Frustrating spins 5/2 on a butterfly

All 4 sites have spin s = 5/2. H = Σ J Sᵢ·Sⱼ over 5 bonds:
J = 2 on 1–3, 1–4
J = 1 on 1–2
J = x on 2–3, 2–4
As x rises from 0, bound the first point x* at which the ground state's total spin changes.

Bounds are rounded outwards (lower ones down, upper ones up), and the intercepts and slopes of the states' lines are rounded up. Percentages come from the printed bounds.

Write H = A + xB. For x ≤ 0, Lieb–Mattis applies to the sublattices {1} and {2,3,4}, of spins 5/2 and 3×5/2 = 15/2, so S = 5. Let E be the lowest energy with S = 5, and F that of the other 10 sectors. Certified diagonalization (<0.1 s) gives, at x = 0:
S | multiplets | energy ≥ | slope ⟨B⟩ ≤
1 | 15 | −25.200 | −12.025
2 | 21 | −27.384 | −7.569
3 | 24 | −29.947 | −1.985
4 | 24 | −32.741 | 4.655
5 | 21 | −35.691 | 12.321
6 | 15 | −25.912 | 12.190
7 | 10 | −14.368 | 12.132
8 | 6 | −1.017 | 12.162
The 3 sectors left out have energy ≥ −23.751.

Split B into solvable pieces, with S(…) summing spins:
  S₂·S(3,4) ≥ −(5/2)×(5 + 1) = −15
So B ≥ −15. By Weyl, F ≥ −32.741 − 15x while E's state at x = 0 gives E ≤ −35.69 + 12.321x, so x* ≥ 2.949/27.321 ≥ 0.107.

E and F are concave, so they lie above their chords and below their states' lines ⟨A⟩ + x⟨B⟩. The spin holds while one of E's lines is under F's chords, and has changed once one of F's lines is under E's chords. A coarse scan first finds the spin changed at x = 0.5, so start there.
x = 0.5: E ≥ −29.576 with line −35.621 + 12.093x, and F ≥ −31.316 (S = 1) with line −25.068 − 12.493x.
  −35.621 + 12.093x minus F's chord is −2.88 at 0 and 1.7415 at 0.5, so x* ≥ 0.5×2.88/4.6215 ≥ 0.311.
  S = 4's line from x = 0, −32.74 + 4.655x, minus E's chord is 2.951 at 0 and −0.8365 at 0.5, so x* ≤ 0.5×2.951/3.7875 ≤ 0.390.
x = 0.35: E ≥ −31.398 with line −35.665 + 12.194x, and F ≥ −31.149 (S = 4) with line −32.693 + 4.416x.
  [0, 0.35] is safe: at worst, at 0.35, −31.397 < −31.149.
  −35.665 + 12.194x minus F's chord is −0.2481 at 0.35 and 1.748 at 0.5, so x* ≥ 0.35 + 0.15×0.2481/1.9961 ≥ 0.368.
  −32.693 + 4.416x minus E's chord is 0.2506 at 0.35 and −0.909 at 0.5, so x* ≤ 0.35 + 0.15×0.2506/1.1596 ≤ 0.383.
x = 0.39: E ≥ −30.9101 with line −35.6566 + 12.1708x, and F ≥ −30.9725 (S = 4) with line −32.6777 + 4.3727x.
  −35.6566 + 12.1708x minus F's chord is −0.24782 at 0.35 and 0.062512 at 0.39, so x* ≥ 0.35 + 0.04×0.24782/0.310332 ≥ 0.3819.
  −32.6777 + 4.3727x minus E's chord is 0.250745 at 0.35 and −0.062247 at 0.39, so x* ≤ 0.35 + 0.04×0.250745/0.312992 ≤ 0.3821.

So 0.3819 ≤ x* ≤ 0.3821. The width is 0.052% of the lower end, and Weyl's bound reached 28% of that end. To first order in x, S = 4 would cross at (−32.741 + 35.691)/(12.321 − 4.655) ≈ 0.385. Classical spins start to cant near 0.400. Further diagonalization finds a ground state with S = 4 at x = 0.383; S = 1 at x = 0.5; S = 0 at x = 1, 1.5, 2, 3, 5 and 10.